Which excitation classes a density-matrix bound needs: the penta-2,4-dieniminium ion (C₅H₈N⁺), (8e, 8o)

The model geometry is planar Cs, with these bond lengths in Å: C1–C2 1.34; C2–C3 1.42; C3–C4 1.37; C4–C5 1.40; C5–N 1.30; C1–H1 1.08; C1–H2 1.08; C2–H3 1.08; C3–H4 1.08; C4–H5 1.08; C5–H6 1.09; N–H7 1.01; N–H8 1.01. Angles: C4–C3–C2 124°, C1–C2–C3 122°, C5–C4–C3 122°, N–C5–C4 124°, H4–C3–C2 117°, H3–C2–C3 118°, H5–C4–C3 119°, H1–C1–C2 122°, H2–C1–C2 122°, H6–C5–C4 119°, H7–N–C5 121°, H8–N–C5 122°. Dihedrals: C4–C3–C2–C1 180°, C5–C4–C3–C2 180°, N–C5–C4–C3 180°, H1–C1–C2–C3 180°, H7–N–C5–C4 0°. H is the Coulomb Hamiltonian of 8 electrons in the 8 natural orbitals of a ¹A′ CASSCF/6-31G solution, with 18 inner orbitals (18 a′) kept full. This finite model is defined by its integrals in double precision, and its lower bounds say nothing about the continuum.

Orbitals (Cs labels; main atomic weights):
1 (a′): σ(N–H8); N 2p 50%, H8 1s 34%
2 (a″): π(C4–C5, C5–N); N 2p 50%, C5 2p 34%
3 (a″): π(C–C); C3 2p 32%, C2 2p 25%, C4 2p 18%
4 (a″): π(C1–C2); C1 2p 33%, C2 2p 26%, C4 2p 25%
5 (a″): mixed π; C1 2p 43%, C3 2p 20%, C2 2p 15%
6 (a″): π*(C1–C2, C2–C3); C2 2p 32%, C3 2p 32%, C1 2p 12%
7 (a″): π*(C4–C5, C5–N); C5 2p 41%, C4 2p 25%, non-valence 11%
8 (a′): σ*(N–H8); H8 1s 61%, N 2p 22%

The determinant Φ with occupations |22220000⟩ lies at −248.1014 hartree. E is H's lowest singlet eigenvalue, in millihartree (mEh) from there, and −E will be called the correlation energy. If operators are sorted by whether each index is filled or empty in Φ, which classes tighten the lower bound?

Energy bounds are rounded outwards (lower ones down, upper ones up). The gaps and percentages that follow come from the printed numbers.

⟨H⟩ is linear in the one- and two-electron density matrices (the moments), so its minimum under conditions that every state obeys is a lower bound, here certified in interval arithmetic. The minimizing moments are called the optimum. With annihilators a, occupations n = a†a and their total N, ⟨B†B⟩ ≥ 0 for any linear combination B of monomials aa (D), a†a† (Q) or a†a (G). For aaa (T1) or a†aa (T2), the three-electron terms cancel in ⟨B†B + BB†⟩ ≥ 0. The moments are spin-invariant, and obey the sum rules ⟨X(N − 8)⟩ = ⟨XS_z⟩ = 0 for X = 1 or a†a.

Full CI (924 ¹A′ functions) gives a state Ψ with the leading weights |22220000⟩ 0.887, |22202000⟩ 0.032, |22111100⟩ 0.024, |02220002⟩ 0.0066, |22022000⟩ 0.0058, |22020200⟩ 0.0050 and occupations 1.980, 1.963, 1.934, 1.887, 0.121, 0.058, 0.036, 0.020. Ψ proves E ≤ −101.4752 and is numerically exact, so a lower bound's gap to that is its own slack. DQG gives E ≥ −111.63 in 0.2 s, a gap of 10.1548 mEh, or 10% of the correlation energy.

Write o for an annihilator on the filled orbitals 1, 2, 3 and 4, and v for one on the empty 5, 6, 7 and 8. The column Φ has ⟨B†B⟩, or ⟨B†B + BB†⟩, in Φ for a monomial B on distinct spin orbitals. Moments are uncertified. Barring one class of monomials from the B of DQG gives:
class | monomials | Φ | E ≥ without it | factor on the gap
oo (D) | C(8,2) = 28 | 1 | −116.71 | ×1.50
ov (D) | 8×8 = 64 | 0 | −115.57 | ×1.39
vv (D) | C(8,2) = 28 | 0 | −117.05 | ×1.53
o†o† (Q) | C(8,2) = 28 | 0 | −114.92 | ×1.32
o†v† (Q) | 8×8 = 64 | 0 | −114.14 | ×1.25
v†v† (Q) | C(8,2) = 28 | 1 | −114.79 | ×1.31
o†o (G) | 8×8 = 64 | 0 | −825 | ×71.2
o†v (G) | 8×8 = 64 | 0 | −241.4 | ×13.8
v†o (G) | 8×8 = 64 | 1 | −223.9 | ×12.1
v†v (G) | 8×8 = 64 | 0 | −848 | ×73.5

Without vv, the optimum violates D, for example on orbitals 4 [π(C1–C2)], 5 [mixed π] and 7 [π*(C4–C5, C5–N)]. Take B₁ = a₄↓a₄↑, B₂ = a₅↓a₅↑ and B₃ = a₇↓a₇↑.
rounded mean of | Ψ | optimum
B₁†B₁ = n₄↑n₄↓ | 0.927 | 0.922
B₂†B₂ = n₅↑n₅↓ | 0.042 | 0.056
B₃†B₃ = n₇↑n₇↓ | 0.008 | 0.014
B₁†B₂ = a†₄↑a†₄↓a₅↓a₅↑ | −0.176 | −0.198
B₁†B₃ = a†₄↑a†₄↓a₇↓a₇↑ | −0.027 | −0.077
B₂†B₃ = a†₅↑a†₅↓a₇↓a₇↑ | 0.007 | −0.007
For B = B₁ + 3B₂ + 3B₃, the last column gives ⟨B†B⟩ = 0.922 + 9×0.056 + 9×0.014 − 6×0.198 − 6×0.077 − 18×0.007 = −0.224, against 0.285 in Ψ.

Without o†o†, the optimum violates Q, for example on orbitals 1 [σ(N–H8)], 3 [π(C–C)], 4 [π(C1–C2)] and 8 [σ*(N–H8)]. Take B₁ = a†₈↑a†₈↓, B₂ = a†₃↑a†₄↓ and B₃ = a†₁↑a†₁↓.
rounded mean of | Ψ | optimum
B₁†B₁ = (1−n₈↑)(1−n₈↓) = 1 − n₈↑ − n₈↓ + n₈↑n₈↓ | 0.9877 | 0.9870
B₂†B₂ = (1−n₃↑)(1−n₄↓) = 1 − n₃↑ − n₄↓ + n₃↑n₄↓ | 0.0147 | 0.0202
B₃†B₃ = (1−n₁↑)(1−n₁↓) = 1 − n₁↑ − n₁↓ + n₁↑n₁↓ | 0.0075 | 0.0087
B₁†B₂ = a₈↓a₈↑a†₃↑a†₄↓ = a†₃↑a†₄↓a₈↓a₈↑ | 0.0016 | 0.0025
B₁†B₃ = a₈↓a₈↑a†₁↑a†₁↓ = a†₁↑a†₁↓a₈↓a₈↑ | −0.0857 | −0.0928
B₂†B₃ = a₄↓a₃↑a†₁↑a†₁↓ = a†₁↑a†₁↓a₄↓a₃↑ | −0.0004 | 0.0069
For B = B₁ − 3B₂ + 8B₃, the last column gives ⟨B†B⟩ = 0.9870 + 9×0.0202 + 64×0.0087 − 6×0.0025 − 16×0.0928 − 48×0.0069 = −0.1054, against 0.2384 in Ψ.

Without v†v, the optimum violates G, for example on orbitals 1 [σ(N–H8)], 5 [mixed π], 6 [π*(C1–C2, C2–C3)] and 8 [σ*(N–H8)]. Take B₁ = a†₅↑a₈↓ and B₂ = a†₆↑a₁↓.
rounded mean of | Ψ | optimum
B₁†B₁ = (1−n₅↑)n₈↓ = n₈↓ − n₅↑n₈↓ | 0.009 | 0.199
B₂†B₂ = n₁↓(1−n₆↑) = n₁↓ − n₁↓n₆↑ | 0.962 | 0.121
B₁†B₂ = a†₈↓a₅↑a†₆↑a₁↓ = a†₆↑a†₈↓a₅↑a₁↓ | 0.000 | −0.345
In the last column the cross term's size exceeds the Cauchy–Schwarz limit √(0.199×0.121) = 0.155. For B = B₁ + B₂, ⟨B†B⟩ = 0.199 + 0.121 − 2×0.345 = −0.370, against 0.971 in Ψ.

Now add one three-index class to DQG. An eigenvalue is the least value of a condition's mean square over B with coefficients of norm 1, here at the DQG optimum (– if above −10⁻⁵).
class | monomials | Φ | eigenvalue | E ≥ | gap closed
ooo (T1) | C(8,3) = 56 | 1 | – | −111.63 | 0%
oov (T1) | C(8,2)×8 = 224 | 0 | −0.0067 | −108.81 | 28%
ovv (T1) | 8×C(8,2) = 224 | 0 | −0.0095 | −108.96 | 26%
vvv (T1) | C(8,3) = 56 | 1 | – | −111.63 | 0%
o†oo (T2) | 8×C(8,2) = 224 | 0 | −0.0026 | −111.56 | 0.7%
o†ov (T2) | 8×8×8 = 512 | 0 | −0.0085 | −109.38 | 22%
o†vv (T2) | 8×C(8,2) = 224 | 1 | – | −111.63 | 0%
v†oo (T2) | 8×C(8,2) = 224 | 1 | – | −111.63 | 0%
v†ov (T2) | 8×8×8 = 512 | 0 | −0.0081 | −108.65 | 29%
v†vv (T2) | 8×C(8,2) = 224 | 0 | −0.0021 | −111.56 | 0.7%

Within v†ov, the DQG optimum violates T2, for example on orbitals 1 [σ(N–H8)], 5 [mixed π] and 8 [σ*(N–H8)]. For B = a†₅↓a₈↑a₁↑ (braces are anticommutators), {B†, B} = n₁↑(1−n₅↓)n₈↑ + (1−n₁↑)n₅↓(1−n₈↑) = n₅↓ − n₁↑n₅↓ + n₁↑n₈↑ − n₅↓n₈↑ has the mean 0.0004 in Ψ, but −0.0017 in that optimum. Alone, this inequality gives E ≥ −111.59, closing 0.4% of the gap.

Two classes in the same B also bring their cross terms. The best six of the 21 pairs within T1 or T2:
pair | their separate shares | E ≥ | gap closed
oov with ovv | 28% and 26% | −105.24 | 63%
o†ov with v†ov | 22% and 29% | −106.20 | 53%
oov with vvv | 28% and 0% | −107.04 | 45%
o†oo with v†ov | 0.7% and 29% | −107.13 | 44%
o†ov with v†vv | 22% and 0.7% | −107.18 | 44%
o†vv with v†ov | 0% and 29% | −107.37 | 42%

Across oov and ovv, the DQG optimum violates T1, for example on orbitals 1 [σ(N–H8)], 4 [π(C1–C2)], 5 [mixed π] and 8 [σ*(N–H8)]. Take B₁ = a₈↑a₅↓a₁↑ and B₂ = a₈↓a₄↑a₁↑.
rounded mean of | Ψ | DQG
{B₁†, B₁} = n₁↑n₅↓n₈↑ + (1−n₁↑)(1−n₅↓)(1−n₈↑) = 1 − n₁↑ − n₅↓ − n₈↑ + n₁↑n₅↓ + n₁↑n₈↑ + n₅↓n₈↑ | 0.0004 | 0.0019
{B₂†, B₂} = n₁↑n₄↑n₈↓ + (1−n₁↑)(1−n₄↑)(1−n₈↓) | 0.0019 | 0.0002
{B₁†, B₂} = [n₁↑ + (1−n₁↑)]a†₅↓a†₈↑a₈↓a₄↑ = a†₅↓a†₈↑a₈↓a₄↑ | 0.0000 | 0.0014
In the last column the cross term's size exceeds the Cauchy–Schwarz limit √(0.0019×0.0002) = 0.0006. For B = B₁ − 2B₂, ⟨B†B + BB†⟩ = 0.0019 + 4×0.0002 − 4×0.0014 = −0.0029, against 0.0080 in Ψ. Alone, this 2×2 block gains next to nothing.

Across o†ov and v†ov, the DQG optimum violates T2, for example on orbitals 1 [σ(N–H8)], 4 [π(C1–C2)], 5 [mixed π] and 8 [σ*(N–H8)]. Take B₁ = a†₄↑a₈↑a₁↑ and B₂ = a†₅↓a₈↑a₁↓.
rounded mean of | Ψ | DQG
{B₁†, B₁} = n₁↑(1−n₄↑)n₈↑ + (1−n₁↑)n₄↑(1−n₈↑) = n₄↑ − n₁↑n₄↑ + n₁↑n₈↑ − n₄↑n₈↑ | 0.00044 | 0.00175
{B₂†, B₂} = n₁↓(1−n₅↓)n₈↑ + (1−n₁↓)n₅↓(1−n₈↑) | 0.00201 | 0.00030
{B₁†, B₂} = −[n₈↑ + (1−n₈↑)]a†₁↑a†₅↓a₄↑a₁↓ = −a†₁↑a†₅↓a₄↑a₁↓ | 0.00000 | 0.00108
In the last column the cross term's size exceeds the Cauchy–Schwarz limit √(0.00175×0.00030) = 0.00072. For B = B₁ − 2B₂, ⟨B†B + BB†⟩ = 0.00175 + 4×0.00030 − 4×0.00108 = −0.00137, against 0.00848 in Ψ. Alone, this 2×2 block gains next to nothing.

From the best pair, classes are added according to the eigenvalue that they expose at the last optimum.
added | eigenvalue | spin-adapted operators | E ≥ | gap over −E | DQG gap closed | seconds
oov, ovv | −0.010 | 176 | −105.24 | 3.7% | 63% | 0.4
vvv | −0.0035 | 200 | −103.51 | 2.0% | 80% | 0.4
ooo | −0.0012 | 224 | −103.099 | 1.6% | 84% | 0.5
o†ov | −0.00041 | 416 | −103.068 | 1.6% | 84% | 0.7
v†oo | −0.00086 | 504 | −102.897 | 1.4% | 86% | 0.8
v†vv | −0.0017 | 592 | −102.574 | 1.1% | 89% | 0.9
v†ov | −0.00040 | 784 | −102.278 | 0.79% | 92% | 2.2
o†oo | −0.00026 | 872 | −101.929 | 0.45% | 96% | 3.1
o†vv | −0.00018 | 960 | −101.6370 | 0.16% | 98% | 4.1

With 18% of the operators, oov and ovv bring 64% of what all of T1 and T2 bring.